Resonant atoms and molecules on the two-leg ladder at filling 1

Each site of the infinite two-leg ladder holds any number of atoms a and molecules b, with n = n_a + 2n_b. A site has 2 leg bonds and 1 rung bond.
H = −Σ_leg K_ij − ½ Σ_rung K_ij + Σ u_i, with K_ij = a_i†a_j + ½b_i†b_j + h.c. and u = 8n(n − 1) − 4(b†a² + h.c.).
Bound e, the lowest energy per site at mean density ⟨n⟩ = 1.

Bounds and percentage ranges are rounded outwards (lower ends down, upper ends up). Gaps and other percentages come from the printed numbers.

Anderson's bound writes H as a sum of overlapping cluster Hamiltonians h, each at least its lowest level. A chemical potential handles the density: replacing u by v = u − n shifts e by −1. Each h conserves N = Σ n, so small N can be diagonalized (levels at or near the minimum are rounded down, to certified floors). For the tail of large N, h is bounded by a sum of one-site floors, since ±K_ij ≤ n_i + n_j, and b†a² + h.c. ≤ 4n_b + ¼n_a(n_a − 1) gives u ≥ −15n + 7n².
A leg bond has h = −K₁₂ + 0.4(v₁ + v₂). On |b, 0⟩, |a, a⟩, |a², 0⟩ (symmetrized) it is [5.1, 0, −1.6√2; 0, −0.8, −2; −1.6√2, −2, 5.6]. For N = 0…4 the lowest levels are 0, −1.4, −1.4394, 1.511, 6.062. For whole n the floor is 2.8n² − 7.4n ≥ 6.6n − 16.8 on each end, so h ≥ 6.6N − 33.6, which is at least −0.6 from N = 5 on.
A rung bond has 1/2 times the h of a leg bond.
So e ≥ 1 − 1.4394 + 1/2 × (−0.7197) ≥ −0.800.

For the star of bonds around a site, let h be 0.74u − 3.8n at the centre, plus the mean of 0.24u − 0.91n − K over its 2 leg neighbours, plus 0.02u + 0.05n − 0.25K for its rung neighbour. For N = 0…7 the lowest levels are 0, −3.958, −4.65, −5.104, −5.1062, −4.872, −4.398, −3.763, and none is below −2.955 from there to N = 17. For whole n the floor is 5.18n² − 16.15n ≥ 2n − 15.58 on the centre, 0.84n² − 2.755n ≥ 2n − 6.705 on each of 2 tips and 0.14n² − 0.5n ≥ 2n − 11.16 on one tip, so h ≥ 2N − 40.15, which is at least −4.15 from N = 18 on. The stars add up to H with u replaced by u − 4.66n, so e ≥ 4.66 − 5.1062 ≥ −0.447.

Trial states bound e from above. The best Gutzwiller product of one-site states that was found has probabilities P(0), P(1), … ≈ 0.030, 0.941, 0.029, <0.001, … with |⟨a⟩| = 0.38 and |⟨b⟩| = 0.02. From its unrounded amplitudes, on-site energy 0.342 and hopping −0.362 give e ≤ −0.020. Products of clusters of 2 sites, holding 1/2 of the leg bonds, give −0.140. A pair gas starts from n = 1 everywhere, each site in its lowest state, with energy 0. Exciting a bond to the normalized first-order correction to its two sites costs Δ = 112/9, with matrix element τ = 1.886 and 0.9428 on leg and rung bonds. Let ψ be the square root of a distribution that excites disjoint bonds with weight y² each, y = 0.14 and 0.07. As ψ ≥ 0 and no off-diagonal element of H is positive, other hops can be dropped, and a bond that is excited with probability w adds at most w(Δ − 2τ/y). The monomer–dimer recursion gives w ≥ 0.01835 and 0.004524. With 1 and 1/2 bonds per site that adds at most −0.298, so e ≤ −0.298. Matrix-product states of bond dimension 2, 4, 8 and 12 give −0.121, −0.268, −0.329 and −0.332.

In the table, a cluster's bonds first have equal weights within a class, each with its share of its ends. Then each u, n and bond gets its own weight. The chemical potential is optimized for every entry. Sectors up to the listed N (lower for a row's smaller clusters) are certified one by one, on symmetric states, which hold the lowest level by Perron–Frobenius. An asterisk means that the tail's floor is reached, so a higher N could do better. Gaps from the reweighted bounds to −0.332 are relative to T = 0.690, the size of the hopping energy in the matrix-product state.
clusters | sites | N ≤ | states in the largest sector | e ≥ (equal) | e ≥ (reweighted) | gap | seconds
bonds | 2, 2 | 18 | 195 | −0.800 | −0.800 | 68% | 0.5
pairs of adjacent bonds of one class + rung bonds | 3, 2 | 10 | 332 | −0.632 | −0.605 | 40% | 0.5
stars | 4 | 16 | 15015 | −0.489 | −0.447 | 17% | 6
4-rings | 4 | 10 | 738 | −0.583 | −0.583 | 36% | 0.2
two 4-rings on one bond | 6 | 15 | 116912 | −0.472* | −0.440* | 16% | 39

For the two 4-rings on one bond, leaving the weights of n, of u or of the bonds unoptimized gives −0.447, −0.442 or −0.442. With all weights free, also making equivalent sites agree on every P(n) up to n = 4 gives −0.409. Thus −0.409 ≤ e ≤ −0.332, and the Gutzwiller bound is too high by 45% to 57% of T.

With the hopping scaled by s, using reweighted 4-rings:
s | e ≥ | Gutzwiller e ≤
1/4 | −0.038 | 0.000
1/2 | −0.151 | 0.000
3/4 | −0.335 | 0.000
5/4 | −0.889 | −0.185
3/2 | −1.244 | −0.456
2 | −2.068 | −1.174
As e is concave in s, the true hopping energy at s = 1 is at least (−2.068 + 0.332)/1 = −1.736 and at most (−0.332 + 0.038)/0.75 = −0.392.